Free energy of the lattice gas on the NbO net with two types of bond

The infinite NbO net has sites A, B and C in each cell (x,y,z). With a bare letter meaning cell 0, the bonds of type 1 are the translates of A–B, A–B(−1,−1,0), A–C and A–C(−1,0,−1); those of type 2 are the translates of B–C(0,1,0) and B–C(0,0,−1). Each site holds n = 0 or 1 particles. The Boltzmann weight has a factor (1/10)^(nᵢnⱼ) for each bond of type 1, 6^(nᵢnⱼ) for each bond of type 2 and (1/8)^nᵢ for each site. Z sums these weights on a box of N sites with free boundaries. Bound p = lim (ln Z)/N, which is −βf per site.

Bounds are rounded outwards (lower ones down, upper ones up). Gaps and percentages come from the printed numbers.

Give the states 0, 1 independent probabilities (32/33, 1/33) on A; (5/6, 1/6) on B and C. By Gibbs–Bogoliubov, p is at least any state's entropy plus its mean log weight, here 0.3456 + 0.0067 ln(1/10) + (1/54) ln 6 + (4/33) ln(1/8), so p ≥ 0.1112.

Order the sites by z, then y, then x, then letter, and write the weight as a product of one factor W per site, which depends on that site and on a few earlier ones, its shield. Summing over the last site turns its W into a number R(shield), and so on backwards, so each site multiplies Z by between min R and max R. Moving a positive factor from some sites in one W to their translates in another leaves p unchanged, and can make R more even. Each site is numbered 0, and its shield 1, 2, … is the first k of its list.
A: B(−1,−1,0), C(−1,0,−1), B(0,−1,0), C(0,0,−1), C(0,1,−1), C(−1,0,0), C(0,−1,0), B(−1,0,0), C(1,1,−1), C(−1,1,−1), C(−1,−1,0), B(1,−1,0)
B: A, C(0,0,−1), C(0,1,−1), C(1,1,−1), B(−1,0,0), C(−1,1,−1), C(1,2,−1), C(1,0,−1), C(−1,0,0), B(0,−1,0), C(0,2,−1), C(2,2,−1)
C: A, B(0,−1,0), C(−1,0,0), C(0,−1,0), C(−1,−1,0), B, B(1,−1,0), C(1,−1,0), B(−1,0,0), C(−2,−1,0), C(−1,−2,0), C(0,0,−1)

With nothing moved, only the sites that interact with site 0 matter.
A: W = (1/10)^(n₀n₁ + n₀n₂) · (1/8)^n₀, so R(00) = 1 + 1/8 = 9/8, R(01) = R(10) = 1 + 1/80 = 81/80, R(11) = 1 + 1/800 = 801/800.
B: W = (1/10)^(n₀n₁) · 6^(n₀n₂) · (1/8)^n₀, so R(00) = 1 + 1/8 = 9/8, R(01) = 1 + 3/4 = 7/4, R(10) = 1 + 1/80 = 81/80, R(11) = 1 + 3/40 = 43/40.
C: W = (1/10)^(n₀n₁) · 6^(n₀n₂) · (1/8)^n₀, so R(00) = 1 + 1/8 = 9/8, R(01) = 1 + 3/4 = 7/4, R(10) = 1 + 1/80 = 81/80, R(11) = 1 + 3/40 = 43/40.
Hence 801/800 × 81/80 × 81/80 ≤ e^(3p) ≤ 9/8 × 7/4 × 7/4, and 0.008 ≤ p ≤ 0.413.

At k = 2, move factors from 2 of A to 0 of C; 1 of B to 0 of A; 2 of B to 0 of C; 1 of C to 0 of A and 2 of C to 0 of B.
A: W = (1/10)^(n₀n₁ + n₀n₂) · (1/8)^n₀ · (17/16)^n₂ · (7/10)^n₀ · (5/7)^n₀, so R(00) = 1 + 0.063 = 1.063, R(01) = 1.0625 + 0.0066 ≈ 1.069, R(10) = 1 + 0.006 = 1.006, R(11) = 1.0625 + 0.0007 ≈ 1.063.
B: W = (1/10)^(n₀n₁) · 6^(n₀n₂) · (1/8)^n₀ · (10/7)^n₁ · (3/4)^(−n₀ + n₂), so R(00) = 1 + 1/6 = 7/6, R(01) = 2×3/4 = 3/2, R(10) = 10/7 + 1/42 = 61/42, R(11) = 15/14 + 3/28 = 33/28.
C: W = (1/10)^(n₀n₁) · 6^(n₀n₂) · (1/8)^n₀ · (16/17)^n₀ · (4/3)^(n₀ − n₂) · (7/5)^n₁, so R(00) = 1 + 0.157 = 1.157, R(01) = 0.750 + 0.706 = 1.456, R(10) = 1.400 + 0.022 = 1.422, R(11) = 1.050 + 0.099 = 1.149.
Hence, rounding outwards, 1.006 × 7/6 × 1.148 ≤ e^(3p) ≤ 1.070 × 3/2 × 1.456, and 0.099 ≤ p ≤ 0.283.

At k = 3, move factors from 1 of A to 0 of B; 2 of A to 0 of C; 1 of B to 0 of A; 2 of B to 0 of C; 1 of C to 0 of A; 2 of C to 0 of B and 1,2 of C to 0,3 of A.
A: W = (1/10)^(n₀n₁ + n₀n₂) · (1/8)^n₀ · (28/27)^(n₁ + n₂) · (9/14)^n₀ · (13/15)^n₀ · (5/8)^(n₀n₃), so R(000) = 1 + 0.070 = 1.070, R(001) = 1 + 0.044 = 1.044, R(010) = R(100) = 1.037 + 0.007 = 1.044, R(011) = R(101) = 1.037 + 0.005 = 1.042, R(110) = 1.075 + 0.001 = 1.076, R(111) = 1.075 + 0.0005 ≈ 1.076.
B: W = (1/10)^(n₀n₁) · 6^(n₀n₂) · (1/8)^n₀ · (27/28)^n₀ · (14/9)^n₁ · (7/10)^n₂ · (7/4)^n₀, so R(000) = R(001) = 1 + 0.211 = 1.211, R(010) = R(011) = 0.700 + 0.886 = 1.586, R(100) = R(101) = 1.5556 + 0.0328 ≈ 1.588, R(110) = R(111) = 1.089 + 0.138 = 1.227.
C: W = (1/10)^(n₀n₁) · 6^(n₀n₂) · (1/8)^n₀ · (27/28)^n₀ · (10/7)^n₀ · (15/13)^n₁ · (4/7)^n₂ · (8/5)^(n₁n₂), so R(000) = R(001) = 1 + 0.172 = 1.172, R(010) = R(011) = 0.5714 + 0.5904 ≈ 1.162, R(100) = R(101) = 1.154 + 0.020 = 1.174, R(110) = R(111) = 1.055 + 0.109 = 1.164.
Hence, rounding outwards, 1.041 × 1.210 × 1.161 ≤ e^(3p) ≤ 1.077 × 1.589 × 1.174, and 0.126 ≤ p ≤ 0.233.

At k = 4, move factors from 1 of B to 0 of A; 2 of B to 0 of C; 1 of C to 0 of A; 2 of C to 0 of B; 1,2 of B to 0,4 of A and 1,2 of C to 0,3 of A.
A: W = (1/10)^(n₀n₁ + n₀n₂) · (1/8)^n₀ · (9/11)^(2n₀) · (9/16)^(n₀n₃ + n₀n₄), so R(0000) = 1 + 0.084 = 1.084, R(0001) = R(0010) = 1.047, R(0011) = 1.026, R(0100) = R(1000) = 1.008, R(0111) = R(1011) = 1.003, R(1100) = 1.001, R(1101) = R(1110) = 1.000, R(1111) = 1 + 0.0003 ≈ 1.000, and otherwise R = 1.005.
B: W = (1/10)^(n₀n₁) · 6^(n₀n₂) · (1/8)^n₀ · (11/9)^n₁ · (1/2)^(−n₀ + n₂) · (16/9)^(n₁n₂), so R(1000) = R(1001) = R(1010) = R(1011) = 11/9 + 11/360 = 451/360, R(1100) = R(1101) = R(1110) = R(1111) = 88/81 + 22/135 = 506/405, and otherwise R = 5/4.
C: W = (1/10)^(n₀n₁) · 6^(n₀n₂) · (1/8)^n₀ · 2^(n₀ − n₂) · (11/9)^n₁ · (16/9)^(n₁n₂), so R(1000) = R(1001) = R(1010) = R(1011) = 11/9 + 11/360 = 451/360, R(1100) = R(1101) = R(1110) = R(1111) = 88/81 + 22/135 = 506/405, and otherwise R = 5/4.
Hence, rounding outwards, 1.000 × 506/405 × 506/405 ≤ e^(3p) ≤ 1.084 × 451/360 × 451/360, and 0.148 ≤ p ≤ 0.178.

Next, arbitrary moved factors are optimized for each side separately, the lower one by a local search. The upper bound is then the Markov entropy decomposition, which replaces the entropy per site by that of a site given its shield. Gaps are relative to Δ = p + 0.8155, the gain over uniformly random states, which is 0.975 at the midpoint of the best bounds.
k | shield states | p ≥ | p ≤ | gap/Δ | time
2 | 12 | 0.152 | 0.168 | 1.6% | 0.2 s
3 | 24 | 0.154 | 0.165 | 1.1% | 0.2 s
4 | 48 | 0.1571 | 0.1627 | 0.57% | 0.2 s
5 | 96 | 0.1578 | 0.1621 | 0.44% | 0.3 s
6 | 192 | 0.1583 | 0.1609 | 0.27% | 0.4 s
8 | 768 | 0.15904 | 0.16005 | 0.10% | 1 s
10 | 3,072 | 0.15930 | 0.15971 | 0.042% | 7 s
12 | 12,288 | 0.15934 | 0.15968 | 0.035% | 45 s

Adding C(0,0,−1) for A, C(1,1,−1) for B and C(0,−1,0) for C at k = 4 divides the gap by 2.0, while adding C(0,1,−1) for A, B(−1,0,0) for B and C(−1,−1,0) for C at k = 5 removes 23% of it. The Bethe approximation, 0.15946, is not excluded by the bounds. At k = 6, the upper bound is 0.413 with nothing moved, 0.1675 with one-site factors, 0.1617 with pairs, 0.1610 with triples and 0.1609 with four-site factors, as with all factors.

The local distribution that attains the k = 12 upper bound has, uncertified, ⟨nᵢnⱼ⟩ = 0.001 on type 1, ⟨nᵢnⱼ⟩ = 0.166 on type 2 and ⟨nᵢ⟩ = 0.206, against 0.005, 0.028 and 0.121 in the product state. With the weight (1/8)^(nᵢ) changed to w^(nᵢ), w = 5/42 gives p ≤ 0.14999 and w = 21/160 gives p ≤ 0.17013. As p is convex in ln w, with slope ⟨nᵢ⟩, chords to p ≥ 0.15934 prove 0.191 ≤ ⟨nᵢ⟩ ≤ 0.222, averaged over sites.